The head of the 2 ← 0 band of ⁷Li¹⁵N

For the ³Σ⁻ state of ⁷Li¹⁵N, with electron spin ignored, let ρ = r/(1.871 Å) > 0 be the scaled bond length and z = 1 − 1/ρ. At rotational quantum number J, in cm⁻¹,

H_J = 1.007(−d²/dρ² + J(J + 1)/ρ²) + V, V = 110300z² − 83000z³ − 136000z⁴ − 163000z⁵ + 1000000z⁶.

The constant B = 1.007 belongs to the reduced mass 4.7802 u. V was fitted to CCSD(T)/def2-TZVPP energies from 1.54 to 2.52 Å (rms error 6 cm⁻¹ about its unrounded minimum) and made to keep a single well outside that range; the rounded numbers define H_J.

Its eigenvalues are E(v, J), v = 0, 1, …. The R branch has lines R(J) = E(2, J + 1) − E(0, J). Find a J at which they stop rising and turn back, and prove it. All claims are about this model, not about experiment.

Bounds, including derived ones, are rounded outwards (lower ones down, upper ones up). Widths come from the rounded bounds, not all of which are printed.

An uncertified grid solution has rotational constants B₀ = 0.99891 and B₂ = 0.96575. With m = J + 1 the lines are then near 1283.87 + 1.96466m − 0.03316m², highest at J ≈ 28.6. The centrifugal term −4Dm³, with D = 1.007²/110300 = 9.19×10⁻⁶, moves this to 27.3, and the grid's own lines peak at J = 27. A proof needs opposite signs for

R(27) − R(26) = E(2, 28) − E(2, 27) − E(0, 27) + E(0, 26),
R(28) − R(27) = E(2, 29) − E(2, 28) − E(0, 28) + E(0, 27).

Upper bounds alone decide neither. Sharp lower bounds up to v = 2 need a rough one on v = 3. Sturm's theorem gives V ≥ 69800(z + 0.001)² − 1 on z < 1. This Kratzer potential has the exact levels 69800·1.001²·(1 − g/n²) − 1, with g = 69800/1.007 = 69314.7964 and n = v + ½ + √(g + (J + ½)²). Hence E(3, 26) ≥ 2496.4 (n = 268.107344), E(3, 27) ≥ 2547.7 (n = 268.209362), E(3, 28) ≥ 2600.8 (n = 268.315117) and E(3, 29) ≥ 2655.7 (n = 268.424605).

At J = 28, the 3 functions ρ^(322.2 + k) exp(−315ρ), k = 0, 1, 2, have Ritz values θ = 1136.24, 1773.32, 2393.91, rounded up. The residuals (H − θᵢ)φᵢ of the Ritz vectors have the Gram matrix

G ≈ [183.8, −78.85, 8.997; −78.85, 739.4, −282.9; 8.997, −282.9, 1733].

The distances to 2600.8 are d = 1465, 827.5, 206.9. Lehmann's lower bounds are the eigenvalues of the matrix form of Temple's formula,

θᵢδᵢⱼ − Gᵢⱼ/√(dᵢdⱼ) ≈ [1136.11, 0.07, −0.02; 0.07, 1772.42, 0.68; −0.02, 0.68, 2385.53],

namely E(0, 28) ≥ 1136.11, E(1, 28) ≥ 1772.41 and E(2, 28) ≥ 2385.53.

The table's first two rows take their upper bounds from ρ^322.2 to ρ^324.2, times exp(−315ρ), and each later row adds one power at either end. Widths of enclosures are relative to 2B = 2.014, the spacing of lines near the band's origin. Bounds that are not printed are kept to 7 decimals. Lehmann's times leave out optimizing the Kratzer potential and the exponents.

lower bounds | width of E(0, 28) | width of E(2, 28) | R(27) − R(26) | R(28) − R(27) | time
Kratzer | 3320% | 14800% | [−365, 365] | [−365, 365] | 200 ms
Lehmann, 3 functions | 6.5% | 416% | [−9, 9] | [−9, 9] | 20 ms
Lehmann, 5 functions | 0.0048% | 393% | [−8, 9] | [−8, 8] | 20 ms
Lehmann, 7 functions | 3.5×10⁻⁵% | 0.69% | [0.027, 0.055] | [−0.049, −0.019] | 30 ms
Lehmann, 9 functions | 5.0×10⁻⁶% | 0.13% | [0.0384, 0.0434] | [−0.0363, −0.0308] | 40 ms
Lehmann, 11 functions | 5.0×10⁻⁶% | 0.00084% | [0.041010, 0.041042] | [−0.033408, −0.033370] | 50 ms

Both signs are first decided with 7 functions. The last row gives

J | E(0, J) | E(2, J + 1) | R(J)
26 | [1027.8011884, 1027.8011885] | [2339.717804, 2339.717818] | [1311.9166155, 1311.9166296]
27 | [1081.0167102, 1081.0167103] | [2392.974350, 2392.974367] | [1311.9576397, 1311.9576568]
28 | [1136.1464628, 1136.1464629] | [2448.070712, 2448.070732] | [1311.9242491, 1311.9242692]

So the R branch of ⁷Li¹⁵N turns back at J = 27, about 28.1 cm⁻¹ above the band's origin. The rigid estimate 28.6 is 2 lines too late, and the corrected one, 27.3, names the right line.

Gaps and ratios use the printed bounds unless stated. Intermediate decimals and uncertified values are each rounded from full precision, but the formula for the lines and both estimates of J use the printed constants.